Temple's bound for H₅⁴⁺ as an uneven chain

Nuclei 1–5, each of charge 1, are fixed on the z axis at 0, 1, 2.5, 4.5 and 6. An electron in ℝ³, at distances r₁, …, r₅ from them, has H = −½Δ − 1/r₁ − … − 1/r₅ in atomic units. We enclose its ground energy E from a trial function's mean ⟨H⟩ and variance σ².

Bounds are rounded outwards (lower ones down, upper ones up), and gaps come from the printed numbers. Each basis's ⟨H⟩ and Eckart's numerator are rounded up, and ρ and Eckart's denominator down.

The point group is C∞v, and no two sites are equivalent. The distances, which the sums use unrounded, are
site | to 1 | to 2 | to 3 | to 4 | to 5 | others' charge/distance, summed | ⟨H⟩ in its 1s orbital
1 | 0 | 1 | 2.5 | 4.5 | 6 | 1.79 | −2.01
2 | 1 | 0 | 1.5 | 3.5 | 5 | 2.15 | −2.30
3 | 2.5 | 1.5 | 0 | 2 | 3.5 | 1.85 | −2.23
4 | 4.5 | 3.5 | 2 | 0 | 1.5 | 1.67 | −2.06
5 | 6 | 5 | 3.5 | 1.5 | 0 | 1.32 | −1.73

The ground state has no node, so the group leaves it unchanged, and all trial functions below are invariant too. If ρ is at most the next level of that symmetry, then ⟨(H−E)(H−ρ)⟩ ≥ 0, so E ≥ ⟨H⟩ − σ²/(ρ − ⟨H⟩) once ⟨H⟩ < ρ. Birman–Schwinger with N Sturmian shells on each of the 5 sites and a bounded tail certifies these floors under the first three such levels:
N | lowest | second | third | time
2 | −3.36 | −3.01 | −2.84 | 80 ms
4 | −2.72 | −2.33 | −2.09 | 50 ms
6 | −2.59 | −2.22 | −1.92 | 80 ms
8 | −2.56 | −2.19 | −1.88 | 0.1 s
12 | −2.54 | −2.18 | −1.86 | 0.3 s
20 | −2.533 | −2.168 | −1.852 | 2.6 s
So take ρ = −2.17.

As a first trial function u, add up
−e^(−0.2r₁²) + 5e^(−1.5r₁²);
3e^(−0.2r₂²) + 10e^(−1.5r₂²);
6e^(−1.5r₃²);
2e^(−1.5r₄²).
With T = −½Δ and V = T − H, normalized u has ⟨T⟩ = 1.033, ⟨V⟩ = 3.495, ‖Tu‖² = 2.80, 2⟨Tu,Vu⟩ = 10.00 and ⟨V²⟩ = 14.31. So ⟨H⟩ is in [−2.462, −2.461] and σ² = ‖Hu‖² − ⟨H⟩² ≈ 2.80 − 10.00 + 14.31 − 6.06, from unrounded integrals, is at most 1.05, which gives E ≥ −2.462 − 1.05/0.291 ≥ −6.08.

Now give each site Gaussians with exponents 0.04×2.5ʲ, j = 0–31 for s, 1–10 for p, 1–6 for d and 2–4 for f, and keep their combinations of that symmetry; the interval integrals take 24 s. Temple uses the Ritz vector, and Lehmann's bound is Temple's maximized over the basis, which grows in j or in angular momentum, whichever gives the smaller σ². The split is the percentage of σ² within 0.1 of a site, from 0.1 to 1, and beyond 1 (uncertified).
basis | size | ⟨H⟩ | σ² ≤ | split | Temple | Lehmann | its gap/(−E)
s, j≤3 | 20 | −2.457 | 0.766 | 40/52/8 | −5.13 | −4.83 | 94%
s, j≤6 | 35 | −2.528 | 0.396 | 85/14/1 | −3.64 | −3.47 | 37%
s, j≤10 | 55 | −2.529 | 0.0873 | 82/17/1 | −2.78 | −2.75 | 8.7%
s, j≤15 | 80 | −2.5298 | 0.0237 | 33/62/5 | −2.596 | −2.584 | 2.1%
sp, j≤15 | 130 | −2.5315 | 0.00964 | 78/19/3 | −2.559 | −2.557 | 1.0%
sp, j≤20 | 155 | −2.53157 | 0.00293 | 28/62/10 | −2.5397 | −2.5390 | 0.29%
spd, j≤20 | 185 | −2.53174 | 0.000787 | 96/3/1 | −2.5340 | −2.5339 | 0.085%
spd, j≤25 | 210 | −2.531740 | 0.000111 | 73/21/6 | −2.53205 | −2.53203 | 0.011%
spd, j≤31 | 240 | −2.5317409 | 3.81×10⁻⁵ | 21/62/17 | −2.531847 | −2.531827 | 0.0034%
spdf, j≤31 | 255 | −2.5317412 | 3.00×10⁻⁵ | 24/58/18 | −2.531825 | −2.531813 | 0.0028%
In the last row Temple's bound is 3.00×10⁻⁵/0.362 ≈ 8.3×10⁻⁵ under ⟨H⟩, and beats the Sturmian floor −2.533.

Raising the top exponent from 3.6×10⁶ to 3.6×10⁸ divides σ² by 7.1 and lifts Temple's bound by 0.0020, while the unrounded ⟨H⟩ moves by less than 10⁻⁹. A missing cusp costs variance in proportion to (charge × ψ)² at the site. The best ψ has |ψ| = 0.42 at {1}, |ψ| = 0.66 at {2}, |ψ| = 0.42 at {3}, |ψ| = 0.11 at {4} and |ψ| = 0.029 at {5}, which, counting every site, predicts shares of 22%, 54%, 22%, 2% and <1%; within 0.1 of the sites, the row spd, j≤20 has 22%, 54%, 22%, 2% and <1%.

Leaving out some of the 255 functions moves the two unrounded bounds as follows:
left out | ⟨H⟩ rises by | Lehmann falls by
j>10 | 7.1×10⁻⁶ | 0.18
exponents up to 0.1 | 3.0×10⁻⁶ | 2.7×10⁻⁵
p | 0.00022 | 0.0064
d | 3.6×10⁻⁵ | 0.0019
f | 3.4×10⁻⁷ | 1.4×10⁻⁵
those on {1} | 0.0045 | 0.0070
those on {2} | 0.014 | 0.031
those on {3} | 0.010 | 0.027
those on {4} | 0.00085 | 0.00038
those on {5} | 5.2×10⁻⁵ | 4.9×10⁻⁵

The second level's floor from N = 2, −3.01, is under E itself and can't serve as ρ. With ρ = −2.33 from N = 4, Temple's last gap would be 0.00015 in place of 8.3×10⁻⁵. Lehmann's method with two levels under ρ = −1.86 gives E ≥ −2.531780. Its floor for the second level of this symmetry, with the second Ritz value, puts that level in [−2.166622, −2.166543], which is [0.36511, 0.36524] above E. By Eckart's inequality, at most (⟨H⟩ − E)/(ρ − E) ≤ 3.9×10⁻⁵/0.361 ≤ 0.00011 of the last Ritz vector's squared norm lies outside the true state. Altogether −2.53178 ≤ E ≤ −2.5317412.